Order of two Bloch levels at X in a simple cubic lattice with space group Pm3̄m

A particle in the infinite continuum has H = −∇² + V, with

V = 0.6 C₁ + 1.5 C₂ + 0.3 C₃
C₁ = cos x + cos y + cos z
C₂ = cos x cos y cos z
C₃ = cos 2x + cos 2y + cos 2z

Lengths are in units of a/2π and energies of (2πħ/a)²/2m, for a cube of side a. Reciprocal vectors G = (h, j, l) have integer entries, and |G|² = h² + j² + l².

At Bloch vector k = (1/2, 0, 0), sector A is even under (x, y, z) → (−x, y, z), (x, −y, z) and (x, −z, −y). Sector B is odd under (−x, y, z), (−x, z, y) and (−x, z, −y). Bound their lowest levels, E_A and E_B, and Δ = E_B − E_A.

Bounds are rounded outwards (lower ones down, upper ones up). Percentages, and bounds on Δ for this V, come from the printed numbers.

Term by term V ≥ −(0.6×3 + 1.5×1 + 0.3×3) = −4.2, and subdividing the cell proves V ≥ v = −2.41.

Sector A has symmetrized waves of kinetic energy 0.25, 1.25, 2.25, …, of which twelve are needed.

function | kinetic energy t | mean square
f₁ = cos(x/2) | 0.25 | 1/2
f₂ = cos(x/2) cos y + cos(x/2) cos z | 1.25 | 1/2
f₃ = cos(3x/2) | 2.25 | 1/2
f₄ = cos(x/2) cos y cos z | 2.25 | 1/8
f₅ = cos(3x/2) cos y + cos(3x/2) cos z | 3.25 | 1/2
f₆ = cos(3x/2) cos y cos z | 4.25 | 1/8
f₇ = cos(x/2) cos 2y + cos(x/2) cos 2z | 4.25 | 1/2
f₈ = cos(x/2) cos 2y cos z + cos(x/2) cos y cos 2z | 5.25 | 1/4
f₉ = cos(5x/2) | 6.25 | 1/2
f₁₀ = cos(5x/2) cos y + cos(5x/2) cos z | 7.25 | 1/2
f₁₁ = cos(3x/2) cos 2y cos z + cos(3x/2) cos y cos 2z | 7.25 | 1/4
f₁₂ = cos(x/2) cos 3y + cos(x/2) cos 3z | 9.25 | 1/2

C₁f₁ = (1/2) f₁ + f₂ + (1/2) f₃
C₂f₁ = (1/2) f₄ + (1/2) f₆
C₃f₁ = (1/2) f₃ + f₇ + (1/2) f₉
Vf₁ = 0.3 f₁ + 0.6 f₂ + 0.45 f₃ + 0.75 f₄ + 0.75 f₆ + 0.3 f₇ + 0.15 f₉
C₁f₂ = f₁ + (1/2) f₂ + 2 f₄ + (1/2) f₅ + (1/2) f₇
C₂f₂ = (1/4) f₂ + (1/4) f₅ + (1/4) f₈ + (1/4) f₁₁
C₃f₂ = (1/2) f₂ + (1/2) f₅ + f₈ + (1/2) f₁₀ + (1/2) f₁₂
Vf₂ = 0.6 f₁ + 0.825 f₂ + 1.2 f₄ + 0.825 f₅ + 0.3 f₇ + 0.675 f₈ + 0.15 f₁₀ + 0.375 f₁₁ + 0.15 f₁₂

So f₁ has energy θ = 0.25 + 0.3 = 0.55, and squared couplings (after normalization) w₂ = 0.6² = 0.36, w₃ = 0.45² = 0.2025, w₄ = 0.75²/4 = 0.140625, w₆ = 0.75²/4 = 0.140625, w₇ = 0.3² = 0.09 and w₉ = 0.15² = 0.0225. Orthogonal to f₁ and f₂, H ≥ t + v ≥ 2.25 − 2.41 = −0.16. So E = −0.52 is a lower bound if the Schur complement of H − E on f₁ and f₂ is nonnegative. Each other function lowers that by at most the product of its couplings over t + v − E, which leaves 1/2 × [[a, b], [b, c]], with
a = 1.07 − 0.343125/0.36 − 0.230625/2.36 − 0.0225/4.36 ≥ 0.013
c = 2.595 − 0.36/0.36 − 0.680625/1.36 − 0.09/2.36 − 0.2278125/3.36 − 0.0928125/5.36 − 0.0225/7.36 ≥ 0.968
|b| = |0.6 − 0.225/0.36 − 0.09/2.36| ≤ 0.064
As a > 0 and ac ≥ b², E_A ≥ −0.52. From above, f₁ + u f₂ has energy (0.55 + 1.2 u + 2.075 u²)/(1 + u²), and u = −0.35 gives E_A ≤ 0.35.

Sector B starts at t = 0.25, 1.25, 2.25, …, of which twelve are needed.

function | t | mean square
g₁ = sin(x/2) | 0.25 | 1/2
g₂ = sin(x/2) cos y + sin(x/2) cos z | 1.25 | 1/2
g₃ = sin(3x/2) | 2.25 | 1/2
g₄ = sin(x/2) cos y cos z | 2.25 | 1/8
g₅ = sin(3x/2) cos y + sin(3x/2) cos z | 3.25 | 1/2
g₆ = sin(3x/2) cos y cos z | 4.25 | 1/8
g₇ = sin(x/2) cos 2y + sin(x/2) cos 2z | 4.25 | 1/2
g₈ = sin(x/2) cos 2y cos z + sin(x/2) cos y cos 2z | 5.25 | 1/4
g₉ = sin(5x/2) | 6.25 | 1/2
g₁₀ = sin(5x/2) cos y + sin(5x/2) cos z | 7.25 | 1/2
g₁₁ = sin(3x/2) cos 2y cos z + sin(3x/2) cos y cos 2z | 7.25 | 1/4
g₁₂ = sin(x/2) cos 3y + sin(x/2) cos 3z | 9.25 | 1/2

C₁g₁ = −(1/2) g₁ + g₂ + (1/2) g₃
C₂g₁ = −(1/2) g₄ + (1/2) g₆
C₃g₁ = −(1/2) g₃ + g₇ + (1/2) g₉
Vg₁ = −0.3 g₁ + 0.6 g₂ + 0.15 g₃ − 0.75 g₄ + 0.75 g₆ + 0.3 g₇ + 0.15 g₉
C₁g₂ = g₁ − (1/2) g₂ + 2 g₄ + (1/2) g₅ + (1/2) g₇
C₂g₂ = −(1/4) g₂ + (1/4) g₅ − (1/4) g₈ + (1/4) g₁₁
C₃g₂ = (1/2) g₂ − (1/2) g₅ + g₈ + (1/2) g₁₀ + (1/2) g₁₂
Vg₂ = 0.6 g₁ − 0.525 g₂ + 1.2 g₄ + 0.525 g₅ + 0.3 g₇ − 0.075 g₈ + 0.15 g₁₀ + 0.375 g₁₁ + 0.15 g₁₂

Here θ = 0.25 − 0.3 = −0.05, and w₂ = 0.6² = 0.36, w₃ = 0.15² = 0.0225, w₄ = 0.75²/4 = 0.140625, w₆ = 0.75²/4 = 0.140625, w₇ = 0.3² = 0.09 and w₉ = 0.15² = 0.0225. Keeping g₁ and g₂, with E = −0.99 below 2.25 − 2.41:
a = 0.94 − 0.163125/0.83 − 0.230625/2.83 − 0.0225/4.83 ≥ 0.657
c = 1.715 − 0.36/0.83 − 0.275625/1.83 − 0.09/2.83 − 0.0028125/3.83 − 0.0928125/5.83 − 0.0225/7.83 ≥ 1.079
|b| = |0.6 + 0.225/0.83 − 0.09/2.83| ≤ 0.84
As a > 0 and ac ≥ b², E_B ≥ −0.99. From above, g₁ + u g₂ has energy (−0.05 + 1.2 u + 0.725 u²)/(1 + u²), and u = −0.54 gives E_B ≤ −0.37.

So far −1.34 ≤ Δ ≤ 0.15, which leaves the order open. Now let P project on a sector's n functions of least kinetic energy, listed above or not. Ritz's upper bound ignores the rest. Schur's lower bound keeps the couplings to them, but lowers V to −2.41 among them. Aronszajn's lowers W = V + 2.41 ≥ 0 to WP(PWP)⁻¹PW, and also bounds the second level, which Temple's inequality needs.

sector | n | Ritz (upper) | Schur | Aronszajn | Temple | (upper − best lower)/splitting | time
A | 1 | 0.55 | −1.39 | −1.24 | no bound | 239% | 5 ms
A | 4 | 0.25 | −0.10 | 0.01 | −0.42 | 32% | 5 ms
A | 10 | 0.1524 | 0.1468 | 0.1472 | 0.1270 | 0.69% | 5 ms
A | 22 | 0.148457 | 0.148366 | 0.148368 | 0.147634 | 0.012% | 8 ms
A | 50 | 0.14838286 | 0.14838268 | 0.14838268 | 0.14837971 | 2.4×10⁻⁵% | 11 ms
B | 1 | −0.05 | −1.46 | −1.29 | no bound | 165% | 5 ms
B | 4 | −0.53 | −0.67 | −0.65 | −0.81 | 16% | 6 ms
B | 10 | −0.5959 | −0.6033 | −0.6029 | −0.6271 | 0.93% | 6 ms
B | 22 | −0.601074 | −0.601153 | −0.601151 | −0.601781 | 0.010% | 6 ms
B | 50 | −0.60114064 | −0.60114074 | −0.60114074 | −0.60114222 | 1.3×10⁻⁵% | 9 ms

Hence −0.74952360 ≤ Δ ≤ −0.74952332, and B is lower. Among all the levels at this k (uncertified), E_A is band 2 and E_B is band 1.

First-order perturbation theory gives Δ = −0.6. Second order gives 0.55 − 0.36/1 − 0.343125/2 − 0.230625/4 − 0.0225/6 ≈ −0.043 for A, which is provably too low, by about 26% of |Δ|. For B it gives −0.05 − 0.36/1 − 0.163125/2 − 0.230625/4 − 0.0225/6 ≈ −0.553, which is provably too high, by about 6.4% of |Δ|.

With λV in place of V, the two unrounded second-order sums predict Δ ≈ −0.6 λ + 0.09 λ².

λ | predicted | certified Δ
−1 | 0.690 | [1.16, 1.17]
0.25 | −0.144 | [−0.153, −0.152]
0.5 | −0.278 | [−0.328, −0.327]
1 | −0.510 | [−0.750, −0.749]
2 | −0.840 | [−1.50, −1.49]
4 | −0.960 | [−2.38, −2.37]